The best order of 4 unequal line charges on a ring

4 classical particles move on a circle of radius 1: 1 of kind A (charge q = 2), 1 of kind B (charge q = 3), 1 of kind C (charge q = 6) and 1 of kind D (charge q = 9). A pair at chord distance r adds −qq′ ln r. Find the order in the ground state, and enclose its energy E₀.

Bounds, including the cost of other orders, are rounded outwards (lower ones down, upper ones up), and the closest rival's energy down and its slack up. Percentages come from the printed bounds.

Clusters first. Each pair is best off diametrically opposite, which gives AB 1 × (−4.1589), AC 1 × (−8.3178), AD 1 × (−12.4766), BC 1 × (−12.4766), BD 1 × (−18.715), CD 1 × (−37.4299). So E₀ ≥ −93.58. The sum of a triple's three such pair energies has the minimum (certified as below) ABC −20.587 (×1), ABD −30.016 (×1), ACD −49.707 (×1), BCD −56.705 (×1). Each pair lies in 2 triples, and dividing the total by 2 gives E₀ ≥ −78.51.

In a fixed cyclic order a pair's angle θ stays between 0 and 2π, and with r = 2 sin(θ/2) its energy has a second derivative of at least (1/4)qq′. Under shifts δ with Σqδ = 0, the pairs' Taylor terms ½ × (1/4)qq′(δ − δ′)² add up to (5/2)Σqδ², as Σq = 20. So trial angles with net torques G (per radian) bound their whole order by E ≥ E_trial − Σ (1/10)G²/q. Take ACBD at 0, 75, 160, 265 degrees. For each later particle, a row gives the distance, the pair energy and the torque on that particle, each calculated from the angles.
A₁ | 1.218, −2.3618, 7.8194 | 1.97, −4.067, 0.529 | 1.475, −6.9904, −8.247
C₂ | 1.351, −5.4176, 9.8218 | 1.992, −37.2241, −2.3622
B₃ | 1.587, −12.4648, 10.3589
particle | G | slack
A₁ | −0.1014 | 0.00051
C₂ | 0.3598 | 0.0022
B₃ | −0.0081 | 2.2×10⁻⁶
D₄ | −0.2503 | 0.00070
The rows' pair energies sum to −13.4192 − 42.6417 − 12.4648. The minimum for ACBD is therefore in [−68.5292, −68.5257].

trial for ACBD | lower | upper | gap/(Σ_pairs qq′)
equal spacing | −69.1 | −67.5 | 1.2%
equilibrium rounded to 5° | −68.5292 | −68.5257 | 0.0026%
equilibrium rounded to 1° | −68.5289 | −68.5272 | 0.0013%
equilibrium rounded to 0.1° | −68.528129 | −68.528106 | 1.7×10⁻⁵%
Here Σ_pairs qq′ = 135. Measured from the final upper bound, the cluster bounds leave 19% and 7.4%.

The closest rival, ABCD, taken at 0, 53, 136, 266, has the torques −0.049, −0.157, 0.007, 0.199, so it can't go below its energy less its slack, −68.339 − 0.002 = −68.341. Certifying all 3 orders (up to rotation and reflection) at their equilibria, in interval arithmetic, took under 0.01 s.
rank | order | spacings, each to the nearest degree | E, at least
1 | ACBD | 76, 85, 105, 95 | −68.528124
2 | ABCD | 53, 83, 130, 94 | −68.340
3 | ABDC | 53, 104, 130, 74 | −68.315
The first equilibrium's energy is at most −68.528123. So −68.528124 ≤ E₀ ≤ −68.528123, and the ground state is ACBD. Any inequivalent order costs at least 0.18 more, about 0.13% of Σ_pairs qq′.